Free energy of a mixed-spin Heisenberg cluster on a wheel of 5 spokes

Quantum spins a of size 1/2 and b, c, d, e, f of size 1 have H = ΣJ S·S′ = a·b + a·c + a·d + a·e + a·f + b·c + b·f + c·d + d·e + e·f. With ħ and Boltzmann's constant 1, bound F = −T ln Z at T = 2.

Bounds are rounded outwards (lower ones down, upper ones up), and the gaps between them come from the printed numbers.

There are 2 × 3⁵ = 486 states. With X = S(S + 1) = 3/4 and 2, the means mₙ of Hⁿ over them are m₁ = 0, m₂ = ΣJ²XX′/3 = (5×(3/4)×2 + 5×2²)/3 = 55/6 and, with five triangles, abc, abf, acd, ade and aef, m₃ = (2/3)ΣΠ(JX) − ΣJ³XX′/6 = (2/3)(5×3) − (55/2)/6 = 65/12. Exact integer traces give the next ones as 16655/72, 183005/432, 7362365/864, 139068335/5184.

Adding angular momenta, b·(a + c + f) ≥ −7/2, (a·c + a·d + c·d) ≥ −2, (a·e + a·f + e·f) ≥ −2 and d·e ≥ −2, so H ≥ −19/2. Parallel spins give the ceiling 15/2.

Z/486 is the mean over the spectrum of φ(x) = exp(−(1/2)x), whose derivatives alternate in sign. A Gauss, Radau or Lobatto rule replaces the spectrum by a few weighted nodes with the same first K moments. It fixes none, one or both of those two ends as nodes, and the others are the roots of an orthogonal polynomial. By Hermite's remainder it overestimates Z if it has a node at −19/2, and otherwise underestimates it.
K = 2: Radau gives (110/1193) φ(−19/2) + 0.9078 φ(55/57) ≈ 10.66 + 0.56, so F ≥ −17.208.
   Radau gives (135/157) φ(−11/9) + (22/157) φ(15/2) ≈ 1.584 + 0.003, so F ≤ −13.296.
K = 3: Lobatto gives 0.04063 φ(−19/2) + 0.8638 φ(−57/149) + 0.09553 φ(15/2) ≈ 4.696 + 1.046 + 0.002, so F ≥ −15.869.
   Gauss, from the roots of 66x² − 39x − 605, gives 0.54856 φ(−2.7466) + 0.4514 φ(3.337) ≈ 2.166 + 0.085, so F ≤ −13.995.
K = 4: Radau, from the roots of 17166x² − 39711x − 128825, gives 0.015871 φ(−19/2) + 0.6581 φ(−1.817) + 0.3260 φ(4.130) ≈ 1.8344 + 1.6325 + 0.0413, so F ≥ −14.883.
   Radau, from the roots of 3378x² + 7341x − 19553, gives 0.35119 φ(−3.7265) + 0.598203 φ(1.5533) + 0.0506037 φ(15/2) ≈ 2.2633 + 0.2751 + 0.0012, so F ≤ −14.236.
K = 5: Lobatto, from the roots of 646716x² + 552127x − 4069841, gives 0.006444 φ(−19/2) + 0.44616 φ(−2.9715) + 0.5051 φ(2.118) + 0.04231 φ(15/2) ≈ 0.745 + 1.971 + 0.175 + 0.001, so F ≥ −14.497.
   Gauss, from the roots of x³ − 1.6467x² − 24.262x + 9.6785, gives 0.2373 φ(−4.387) + 0.6212 φ(0.3910) + 0.1415 φ(5.643) ≈ 2.128 + 0.511 + 0.008, so F ≤ −14.319.
K = 6: Radau, from the roots of x³ − 3.4254x² − 20.147x + 23.027, gives 0.003105 φ(−19/2) + 0.32147 φ(−3.7005) + 0.5711 φ(1.019) + 0.1043 φ(6.107) ≈ 0.359 + 2.045 + 0.343 + 0.005, so F ≥ −14.398.
   Radau, from the roots of x³ + 2.6226x² − 14.984x − 15.034, gives 0.1470 φ(−5.013) + 0.5263 φ(−0.9089) + 0.2941 φ(3.300) + 0.03263 φ(15/2) ≈ 1.803 + 0.829 + 0.056 + 0.001, so F ≤ −14.350.

Twenty traces took 0.09 s. Gaps are relative to −T ln 486 − F, which is 1.99 at the last row's midpoint, and K = 11 is skipped.
K | F ≥ | F ≤ | gap
6 | −14.398 | −14.350 | 2.4%
7 | −14.3657 | −14.3569 | 0.44%
8 | −14.3608 | −14.3588 | 0.10%
9 | −14.35941 | −14.35913 | 0.014%
10 | −14.359264 | −14.359213 | 0.0026%
12 | −14.35922184 | −14.35922099 | 4.3×10⁻⁵%
For the lower bound at K = 6, the bond-by-bond floor −15 gives −14.498, and the floor −6.57 from a certified diagonalization gives −14.370.

The susceptibility has χT = tr M²e^(−H/T)/Z, with M = ΣSᶻ. The same rules bound that trace, on the spectrum weighted by M², and it is divided by the opposite bound on Z. The mean of M² over all states is ΣX/3 = 43/12, that of M²H is (2/9)ΣJXX′ = 55/9, and higher powers of H give 9635/216, 86045/432, 3839875/2592, 138716185/15552. With K = 12:
T | F ≥ | F ≤ | χT ≥ | χT ≤
8 | −50.047 | −50.046 | 2.906 | 2.907
4 | −25.823 | −25.822 | 2.381 | 2.382
2 | −14.360 | −14.359 | 1.655 | 1.656
1 | −9.463 | −9.461 | 0.925 | 0.928
1/2 | −7.80 | −7.65 | 0.32 | 0.75